An electron in a nanocrystal of cubic symmetry with 32 facets

In nm, the crystal is cut out by x + y + z ≤ 6 and 2x + y + z ≤ 9, with their images under every permutation and sign change of x, y and z. Bound the lowest eigenvalue λ of the continuum −∇² with hard walls, and the confinement energy 38.1λ/m meV for an effective mass of m = 0.067 electron masses.

Bounds are rounded outwards (lower ones down, upper ones up). Gaps, percentages and energies in meV come from the printed bounds.

facet | copies | corners | area | distance from (0, 0, 0) | copies×area/distance
x + y + z = 6 | 8 | (3, 3, 0), (0, 3, 3), (3, 0, 3) | 9√3/2 | 2√3 | 18
2x + y + z = 9 | 24 | (9/2, 0, 0), (3, 3, 0), (3, 0, 3) | 9√6/4 | 3√6/2 | 36

The volume is 72 + 162 = 234, and a ball of that volume has a lower level (Faber–Krahn), so λ ≥ 0.6753. A trial state that is constant on scaled copies of the surface gives λ ≤ π²Σ(area/distance)/(3×volume) ≈ π²×54.000/(3×234.00), at most 0.7593.

The section at height z or −z has the area S = 54 − 12z for 0 ≤ z ≤ 3 and 162 − 72z + 8z² for 3 ≤ z ≤ 9/2. By Faber–Krahn in the plane it costs at least V = (2.4048255…)²π/S, so the lowest level of −f″ + Vf is a lower bound. With each slab's least V, integrate −f″ + Vf = 0.61f downwards from f(9/2) = 0:

down to z | largest S | V ≥ | −f′/f
4.25 | 0.5000 | 36.3 | 6.61
4 | 2.000 | 9.08 | 3.49
3.75 | 4.500 | 4.03 | 2.36
3.5 | 8.000 | 2.27 | 1.76
3.25 | 12.50 | 1.45 | 1.37
3 | 18.00 | 1.00 | 1.10
2.75 | 21.00 | 0.865 | 0.911
2.5 | 24.00 | 0.757 | 0.772
2.25 | 27.00 | 0.672 | 0.660
2 | 30.00 | 0.605 | 0.566
1.75 | 33.00 | 0.550 | 0.482
1.5 | 36.00 | 0.504 | 0.407
1.25 | 39.00 | 0.465 | 0.336
1 | 42.00 | 0.432 | 0.269
0.75 | 45.00 | 0.403 | 0.203
0.5 | 48.00 | 0.378 | 0.138
0.25 | 51.00 | 0.356 | 0.071
0 | 54.00 | 0.336 | 0.0025

With no node and f still growing at the middle, λ ≥ 0.61. Among states even under x → −x, y → −y and z → −z, Liu's Crouzeix–Raviart bound (9226 faces) puts the first two levels above 0.666 and 1.94. Given the second, Lehmann–Goerisch turns each Ritz upper bound into a lower one, here with polynomials on 48 tetrahedra:

degree | functions | lower | upper | gap/upper | time
2 | 71 | 0.691 | 0.706 | 2.1% | 20 ms
3 | 231 | 0.69625 | 0.69689 | 0.092% | 40 ms
4 | 538 | 0.69645 | 0.69665 | 0.029% | 70 ms
6 | 1785 | 0.696533 | 0.696567 | 0.0049% | 0.3 s

With 0.696533 ≤ λ ≤ 0.696567, the energy is 396.088 to 396.108 meV, of which Faber–Krahn proves 97% and the slices 88%. The lowest level that is odd under x → −x lies in [1.41871, 1.41926], by the same method, so it is 410.65 to 410.99 meV higher.